A particle in a floor plan of eleven rectangles

A · · · ·
B C · · ·
D E F G ·
H · I J K

The columns are 2, 2, 2, 2 and 1 wide, and the rows, from the top, 2, 2, 3 and 4 high. Bound the lowest eigenvalue λ of the continuum −∇² in the lettered region, with ψ = 0 on its walls. Is the five-point finite-difference eigenvalue a bound here?

Bounds are rounded outwards (lower ones down, upper ones up). Gaps and percentages come from the printed bounds.

Enlarging the region lowers λ, so the enclosing 9×11 box gives λ ≥ π²(1/81 + 1/121) ≥ 0.2034. Rounding it into a disc of the same area 64 also lowers it (Faber–Krahn), so λ ≥ 2.4048²π/64 ≥ 0.2838. Along a wall-to-wall chord of length ℓ, the kinetic energy is at least π²/ℓ² per unit probability. Summed over the axis-parallel chords through a point, 1/ℓ² is 1/121 + 1/64 = 185/7744 in D; 1/64 + 1/49 = 113/3136 in F and G; 1/64 + 1/25 = 89/1600 in E; 1/49 + 1/25 = 74/1225 in I and J; 1/121 + 1/16 = 137/1936 in B; 1/25 + 1/16 = 41/400 in C and K; and no less in A and H. So λ ≥ 185π²/7744 ≥ 0.2357.

The inscribed 4×7 rectangle FGIJ gives λ ≤ 65π²/784 ≤ 0.8183. A better trial state mixes the normalized ground states of four rectangles, each extended by zero: u₁ on FGIJ (4×7, level 0.8183), u₂ on BCDE (4×5, level 1.012), u₃ on IJK (5×4, level 1.012) and u₄ on DEFG (8×3, level 1.251). Where they overlap, (∫uᵢuⱼ, ∫∇uᵢ·∇uⱼ) is (0.647, 0.387) for u₁u₃; (0.298, 0.107) for u₁u₄; (0.439, 0.242) for u₂u₄. These are rounded to the safe side, and ψ = 10u₁ + u₂ + 4u₃ + 3u₄ has ∫ψ² ≥ 198.274 and ∫|∇ψ|² ≤ 149.125, so λ ≤ 0.7522.

Hersch's method gives each shared edge its own number p, and adds p∫ψ² over that edge to the energy on one side and −p∫ψ² on the other, which changes nothing in total. Each rectangle then separates into intervals with these Robin coefficients at their ends (∞ at walls), and λ is at least the lowest rectangle's level. The table gives each interval's two coefficients and its ground state, with rounded constants and coordinates measured within the rectangle, and adds up the exact levels, each rounded down.

rectangle | x ends: ground state | y ends: ground state | level ≥
A | (∞, ∞): sin(πx/2) | (−1.38, ∞): sinh(1.37(2−y)) | 2.467 − 1.873 = 0.594
B | (∞, −0.24): sin(0.593x) | (−0.14, 1.38): sin(0.476(2−y) + 0.33) | 0.351 + 0.226 = 0.577
C | (0.24, ∞): sin(0.914(2−x)) | (−0.66, ∞): sinh(0.506(2−y)) | 0.835 − 0.256 = 0.579
D | (∞, −0.26): sin(0.572x) | (1.37, 0.14): sin(0.499y + 0.35) | 0.327 + 0.248 = 0.575
E | (0.26, −0.18): sinh(0.0804x + 0.32) | (∞, 0.66): sin(0.762y) | −0.007 + 0.580 = 0.573
F | (0.18, 0.15): cos(0.395x − 0.43) | (0.24, ∞): sin(0.643(3−y)) | 0.156 + 0.413 = 0.569
G | (−0.15, ∞): sin(0.676(2−x)) | (−0.21, ∞): sin(0.339(3−y)) | 0.457 + 0.114 = 0.571
H | (∞, ∞): sin(πx/2) | (∞, −1.37): sinh(1.37y) | 2.467 − 1.877 = 0.590
I | (∞, −0.05): sin(0.752x) | (∞, −0.24): sin(0.0863y) | 0.565 + 0.007 = 0.572
J | (0.05, 1.01): sin(0.572(2−x) + 0.51) | (∞, 0.21): sin(0.493y) | 0.326 + 0.243 = 0.569
K | (−1.01, ∞): sinh(0.173(1−x)) | (∞, ∞): sin(πy/4) | −0.031 + 0.616 = 0.585

Hence λ ≥ 0.569, set by F and J. Subdividing tightens this. Each row below uses the optimal p on its grid for the lower bound, and Rayleigh–Ritz with piecewise biquadratic functions for the upper one. Graded parts grow as 1:3:5:… from both ends.

parts per side | numbers p | functions | lower | upper | gap/upper | time
1 | 12 | 25 | 0.571 | 0.665 | 14% | 6 ms
2 equal | 68 | 137 | 0.609 | 0.654 | 6.9% | 10 ms
4 equal | 312 | 625 | 0.629 | 0.650 | 3.2% | 20 ms
8 equal | 1328 | 2657 | 0.6395 | 0.6482 | 1.3% | 80 ms
8 graded | 1328 | 2657 | 0.6430 | 0.6474 | 0.68% | 80 ms
16 graded | 5472 | 10945 | 0.6460 | 0.6473 | 0.20% | 0.4 s

The certificate's 0.569 closes 78% of the gap between Faber–Krahn's 0.2838 and the upper bound 0.6473.

On a box, the five-point Laplacian always underestimates λ. On this region it gives, in floating point:

spacing | inner points | eigenvalue | verdict
1/2 | 209 | 0.6574 | too high
1/3 | 505 | 0.6540 | too high
1/4 | 929 | 0.6521 | too high
1/6 | 2161 | 0.6503 | too high
1/8 | 3905 | 0.6494 | too high
1/12 | 8929 | 0.6485 | too high

So it is not a lower bound here.